Gap at charge neutrality of a Dirac cone in a centred rectangular superlattice with plane group cm

In the infinite plane, H = σ·p + U + mσz with p = −i∇ and

U = 0.6 C₁ − 0.3 C₂
m = 0.2
C₁ = cos x cos y
C₂ = sin 2y

The coordinates are the phases of the reciprocal basis vectors b₁ and b₂, the second anticlockwise of the first, and energies are in units of ħ|b₁| times the cone's velocity. Reciprocal vectors G = (h, j) have integer entries with h + j even, and |G|² = h² + 0.75j². Number the bands in order as …, −1, 1, …, continuing from the bare cones. Bound Δ = min E₁(k) − max E₋₁(k). Γ is the point k = 0.

Bounds, including those on ‖W‖ and |k| below, are rounded outwards (lower ones down, upper ones up). Percentages and bounds on Δ come from the printed numbers.

Subdivision bounds the two entries of W = U + mσz: −0.58 ≤ 0.2 + 0.6 C₁ − 0.3 C₂ ≤ 0.98 and −0.98 ≤ −0.2 + 0.6 C₁ − 0.3 C₂ ≤ 0.58. So ‖W‖ ≤ 0.98.

H has no lowest level, so a truncated matrix A gives no bound by itself. In the window |E| < 0.84, and for |k| ≤ 0.875, an omitted wave keeps a margin d = |G| − 0.875 − 0.98 − 0.84. If every d is positive, the omitted block of H − E has an inverse between ±1/d, even while W is being switched on. So by the Schur complement, with N states kept, bands −1 and 1 lie between levels N/2 and N/2 + 1 of A − R and the same levels of A + R, where R = Σ W|p⟩⟨p|W/d over the omitted states. A bound counts only if it falls inside the window. Where a coarse search puts the edges:

states | least d | E₋₁ at (0, 0), in A | certified | E₁ at (0, 0), in A | certified
18 | (√7 − 0.875) − 1.82 ≈ −0.05 | −0.1737 | no bound | 0.1737 | no bound
46 | (√15.75 − 0.875) − 1.82 ≈ 1.27 | −0.17272 | [−0.17277, −0.17268] | 0.17272 | [0.17268, 0.17277]

In A, E₋₁ is too low with 18 states, and E₁ is too high with 18 states. The lattice's symmetries, with the spin turned to match and time reversed for each reflection, leave 1/2 of the zone, a quadrilateral with corners (7/8, 0), (1/8, 1), (−1/8, 1) and (−7/8, 0).

k | bare cones | E₋₁ | E₁
(0, 0) | 0, 0 | [−0.173, −0.172] | [0.172, 0.173]
(1/2, 1/2) | −0.66, 0.66 | [−0.595, −0.593] | [0.593, 0.595]
(0, 1) | −0.87, 0.87 | [−0.720, −0.717] | [0.717, 0.720]
(7/8, 0) | −0.88, 0.88 | [−0.691, −0.688] | [0.688, 0.691]
(1/8, 1) | −0.88, 0.88 | [−0.725, −0.721] | [0.721, 0.725]

A is affine in k. On a triangle, the top Ritz value of A + R in the centre's states up to band −1 is convex, and so greatest at a corner. Six triangles give E₋₁ ≤ −0.070:

corners | top Ritz value there
(−7/16, 0), (−1/2, 1/2), (−7/8, 0) | −0.418, −0.538, −0.685
(−1/16, 1/2), (−1/8, 1), (−1/2, 1/2) | −0.422, −0.646, −0.534
(0, 0), (−1/2, 1/2), (−7/16, 0) | −0.079, −0.566, −0.397
(0, 0), (−1/16, 1/2), (−1/2, 1/2) | −0.078, −0.401, −0.564
(7/8, 0), (−1/8, 1), (0, 0) | −0.427, −0.482, −0.070
(7/8, 0), (1/8, 1), (−1/8, 1) | −0.294, −0.666, −0.596

For E₁, add to A − R a large multiple of the projector on the centre's states up to band −1. By its rank, the least eigenvalue is still at most the level that bounds E₁. That is concave, and so least at a corner. Six triangles give E₁ ≥ 0.069:

corners | least eigenvalue there
(−7/16, 0), (−1/2, 1/2), (−7/8, 0) | 0.418, 0.537, 0.684
(−1/16, 1/2), (−1/8, 1), (−1/2, 1/2) | 0.422, 0.646, 0.533
(0, 0), (−1/2, 1/2), (−7/16, 0) | 0.078, 0.566, 0.397
(0, 0), (−1/16, 1/2), (−1/2, 1/2) | 0.078, 0.401, 0.563
(7/8, 0), (−1/8, 1), (0, 0) | 0.422, 0.477, 0.069
(7/8, 0), (1/8, 1), (−1/8, 1) | 0.288, 0.665, 0.594

Conversely, E₋₁ ≥ −0.17277 at Γ and E₁ ≤ 0.17277 there too, so Δ ≤ 0.34554. The slack is the distance to that, as a share of its size. Now bisect the worst cell repeatedly, each half keeping its parent's bound if that is better.

triangles | max E₋₁ ≤ | min E₁ ≥ | Δ ≥ | slack | time
6 + 6 | −0.070 | 0.069 | 0.139 | 60% | 49 ms
24 + 24 | −0.148 | 0.148 | 0.296 | 14% | 0.2 s
100 + 100 | −0.17267 | 0.17267 | 0.34534 | 0.058% | 0.9 s

So 0.34534 ≤ Δ ≤ 0.34554. Discarding the cells whose bounds rule them out puts the maximum within 0.014 of Γ and the minimum within 0.014 of Γ, up to symmetry.